The low levels of Li₃H⁹⁺ as a trigonal pyramid

Nuclei 1–3 (charge 3) are at height z = 0, 0.6 from the z axis, at azimuths 0°, 120° and 240°; nucleus 4 (charge 1) is at (0,0,1.2). They are held fixed. An electron in ℝ³, at distances r₁, …, r₄ from them, has H = −½Δ − 3/r₁ − 3/r₂ − 3/r₃ − 1/r₄ in atomic units. Which levels lie below −3.645, and in what order?

Bounds are rounded outwards (lower ones down, upper ones up). Gaps come from the printed bounds.

The point group C₃v makes the sites within {1–3} equivalent. Its 3 symmetry sectors are named here by a function that belongs to each, about the centroid, (s) being the invariant one and φ the azimuth; (x,y) is 2-fold. The second level of (s) is called 2(s). One s orbital on each of the 4 sites spans 2×(s) and (x,y), and the 12 p orbitals span 3×(s), 4×(x,y) and (sin 3φ).

The table gives the distances Rᵢⱼ and, from their unrounded values, the potential of the other charges Zⱼ and ⟨H⟩ (rounded up) in each nucleus's own 1s orbital.
site | to 1 | to 2 | to 3 | to 4 | Σ Zⱼ/Rᵢⱼ | 1s energy
1 | 0 | 1.04 | 1.04 | 1.34 | 6.52 | −10.9
4 | 1.34 | 1.34 | 1.34 | 0 | 6.71 | −6.13

By Birman–Schwinger, the levels below −(2.7)²/2 are as many as the eigenvalues above 2.7 of Σ ZᵢPᵢₙ/n, where Zᵢ is site i's charge and Pᵢₙ projects on its shell n of Sturmians (hydrogen orbitals with exponent 2.7) in the inner product of −½Δ + 3.645. Past shell N, replacing 1/n by 0 can only lower that count, and by 1/(N+1) only raise it. The larger count is finite once 10/(N+1) < 2.7, from N = 3 on. Interval arithmetic gives these numbers of levels in each sector, and of states in all:
N | (s) | (x,y) | others | states | time
2 | ≥2 | ≥1 | ≥0 | ≥4 | 5 ms
3 | 3–10 | 1–8 | 0–1 | 5–27 | 10 ms
4 | 4–6 | 3–4 | 0 | 10–14 | 10 ms
6 | 5 | 4 | 0 | 13 | 20 ms
So exactly 13 states, not counting spin, lie below −3.645.

Moving the exponent from 2.7 until a count changes encloses each level E.
level | N=4 (80 ms) | N=8 (0.3 s) | N=13 (3.7 s) | functions | last gap/(−E)
1(s) | [−12.73, −11.94] | [−12.47, −12.34] | [−12.429, −12.395] | 640 | 0.3%
2(s) | [−7.29, −6.96] | [−7.230, −7.211] | [−7.2255, −7.2219] | 640 | 0.05%
3(s) | [−5.80, −5.25] | [−5.677, −5.653] | [−5.6707, −5.6659] | 640 | 0.08%
4(s) | [−5.68, −4.46] | [−5.255, −5.165] | [−5.227, −5.205] | 640 | 0.4%
5(s) | [−4.43, −3.27] | [−3.916, −3.873] | [−3.9010, −3.8918] | 640 | 0.2%
1(x,y) | [−10.6, −8.8] | [−9.99, −9.75] | [−9.919, −9.852] | 1089 | 0.7%
2(x,y) | [−5.82, −4.63] | [−5.513, −5.428] | [−5.488, −5.466] | 1089 | 0.4%
3(x,y) | [−4.94, −4.24] | [−4.823, −4.802] | [−4.8179, −4.8146] | 1089 | 0.07%
4(x,y) | [−4.71, −3.56] | [−4.419, −4.334] | [−4.393, −4.371] | 1089 | 0.5%
Of 20 pairs of levels in different sectors, these columns order 14, 20 and 20. N = 13 proves 1(s) < 1(x,y) < 2(s) < 3(s) < 2(x,y) < 4(s) < 3(x,y) < 4(x,y) < 5(s).

The first excitation, to 1(x,y), costs between 2.47 and 2.58.

With all lengths times 2, N = 13 gives 1(s) in [−8.05, −7.89], 1(x,y) in [−7.79, −7.59], 2(s) in [−4.992, −4.895], 3(s) in [−4.669, −4.655], 2(x,y) in [−4.376, −4.346], 4(s) in [−3.892, −3.866], 3(x,y) in [−3.7837, −3.7740], 4(x,y) in [−3.436, −3.396] and 5(s) in [−3.447, −3.387]. These enclosures don't show that any pair changes order.